The hyperfine ground state of a donor with 55 nuclei

A spin 1/2, S₁, has H = Σ A S₁·I (model values, MHz) with 1 × ²⁰⁹Bi (I = 9/2, A = 40), 6 × ²⁹Si (I = 1/2, A = 15), 6 × ²⁹Si (I = 1/2, A = 5), 6 × ²⁹Si (I = 1/2, A = 4), 12 × ²⁹Si (I = 1/2, A = 3) and 24 × ²⁹Si (I = 1/2, A = 2). Bound the lowest energy E₀.

Bounds are rounded outwards (lower ones down, upper ones up), term by term in the sums for δ. Errors come from the printed bounds.

E₀ is at least the sum of the minima of H's parts, and for spins a ≤ b a dot product lies between −a(b+1) and ab. Nucleus by nucleus, E₀ ≥ −40×(1/2)×(9/2 + 1) − 6×15×(1/2)×(1/2 + 1) − 6×5×(1/2)×(1/2 + 1) − 6×4×(1/2)×(1/2 + 1) − 12×3×(1/2)×(1/2 + 1) − 24×2×(1/2)×(1/2 + 1) = −281.

Call the groups' total spins S₂ to S₇. A star of bonds has no sign problem, so by Perron–Frobenius the ground state has each at its largest size, K = 9/2 for S₂, 6×1/2 = 3 for S₃, 6×1/2 = 3 for S₄, 6×1/2 = 3 for S₅, 12×1/2 = 6 for S₆ and 24×1/2 = 12 for S₇. Lieb–Mattis gives its total spin, S = |9/2 + 3 + 3 + 3 + 6 + 12 − 1/2| = 31. The collinear state gives E₀ ≤ −(1/2)×(40×9/2 + 15×3 + 5×3 + 4×3 + 3×6 + 2×12) = −147, and group by group E₀ ≥ −40×(1/2)×(9/2 + 1) − 15×(1/2)×(3 + 1) − 5×(1/2)×(3 + 1) − 4×(1/2)×(3 + 1) − 3×(1/2)×(6 + 1) − 2×(1/2)×(12 + 1) = −181.5.

Slice the couplings into nested layers, each with one coupling to a sum of spins S(…):
  25 S₁·S₂ ≥ −25×(1/2)×(9/2 + 1) = −68.75
  10 S₁·S(2,3) ≥ −10×(1/2)×(15/2 + 1) = −42.5
  S₁·S(2,3,4) ≥ −1×(1/2)×(21/2 + 1) = −5.75
  S₁·S(2,3,4,5) ≥ −1×(1/2)×(27/2 + 1) = −7.25
  S₁·S(2…6) ≥ −1×(1/2)×(39/2 + 1) = −10.25
  2 S₁·S(2…7) ≥ −2×(1/2)×(63/2 + 1) = −32.5
So E₀ ≥ −167.

For spin 1/2 and A > 0 the ground state has every group up and the central spin down, mixed with single flip-flops. Its energy is −ΣAK/2 − δ, where the secular equation reads δ = Σ A²K/(2ΣAK + 2δ − A). Here 2ΣAK = 588 and A²K = 40²×9/2 = 7200, 15²×3 = 675, 5²×3 = 75, 4²×3 = 48, 3²×6 = 54, 2²×12 = 48. The right side falls with δ, so upper and lower bounds alternate, starting from half the largest A:
  δ ≤ 20 gives δ ≥ 7200/588 + 675/613 + 75/623 + 48/624 + 54/625 + 48/626 ≥ 12.24 + 1.1 + 0.12 + 0.07 + 0.08 + 0.07 = 13.68
  δ ≥ 13.68 gives δ ≤ 7200/575.36 + 675/600.36 + 75/610.36 + 48/611.36 + 54/612.36 + 48/613.36 ≤ 12.52 + 1.13 + 0.13 + 0.08 + 0.09 + 0.08 = 14.03
  δ ≤ 14.03 gives δ ≥ 7200/576.06 + 675/601.06 + 75/611.06 + 48/612.06 + 54/613.06 + 48/614.06 ≥ 12.498 + 1.123 + 0.122 + 0.078 + 0.088 + 0.078 = 13.987
  δ ≥ 13.987 gives δ ≤ 7200/575.974 + 675/600.974 + 75/610.974 + 48/611.974 + 54/612.974 + 48/613.974 ≤ 12.501 + 1.124 + 0.123 + 0.079 + 0.089 + 0.079 = 13.995
So E₀ ≥ −(588/4 + 13.995) = −160.995, and E₀ ≤ −160.987.

From above, couple spins of sizes a and b to c (a ⊗ b → c), step by step. In a coupled state Sᵢ acts as gᵢS(X) (projection theorem), with g = 1 at first. Joining X to Y adds the energy G times the product S(X)·S(Y), where G = Σ A gᵢgⱼ over the bonds between them:
  Align S(2,3) to 15/2: g = 2/5 for spin 3 and 3/5 for spin 9/2.
  Align S(4,5,6,7) to 24: g = 1/8 for spin 3, 1/4 for spin 6 and 1/2 for spin 12.
  S₁ with S(2,3), 1/2 ⊗ 15/2 → 7: product (56 − 0.75 − 63.75)/2 = −4.25, G = 40×(3/5) + 15×(2/5) = 30, energy −127.5; g scales by (0.75 − 4.25)/56 = −1/16 and 17/16.
  S(1,2,3) with S(4,5,6,7), 7 ⊗ 24 → 31: product (992 − 56 − 600)/2 = 168, G = 5×(−1/16)×(1/8) + 4×(−1/16)×(1/8) + 3×(−1/16)×(1/4) + 2×(−1/16)×(1/2) = −23/128, energy −30.1875.
So E₀ ≤ −127.5 − 30.1875 = −157.6875, with S = 31.

Diagonalizing 7 states certifies −160.9911 ≤ E₀ ≤ −160.9910 MHz. Measured from the upper end, and relative to the 13.991 that it gains below the collinear state, the errors are 858% for nuclei, 147% for groups, 43% for layers, 0.029% for δ's lower bound on E₀ and 24% for the coupled state. At total Sᶻ = 31, ⟨Sᶻ⟩ ≈ −0.454 for S₁, 4.459 for S₂, 2.996 for S₃, 3.000 for S₄, 3.000 for S₅, 6.000 for S₆ and 12.000 for S₇, which add up to it apart from rounding.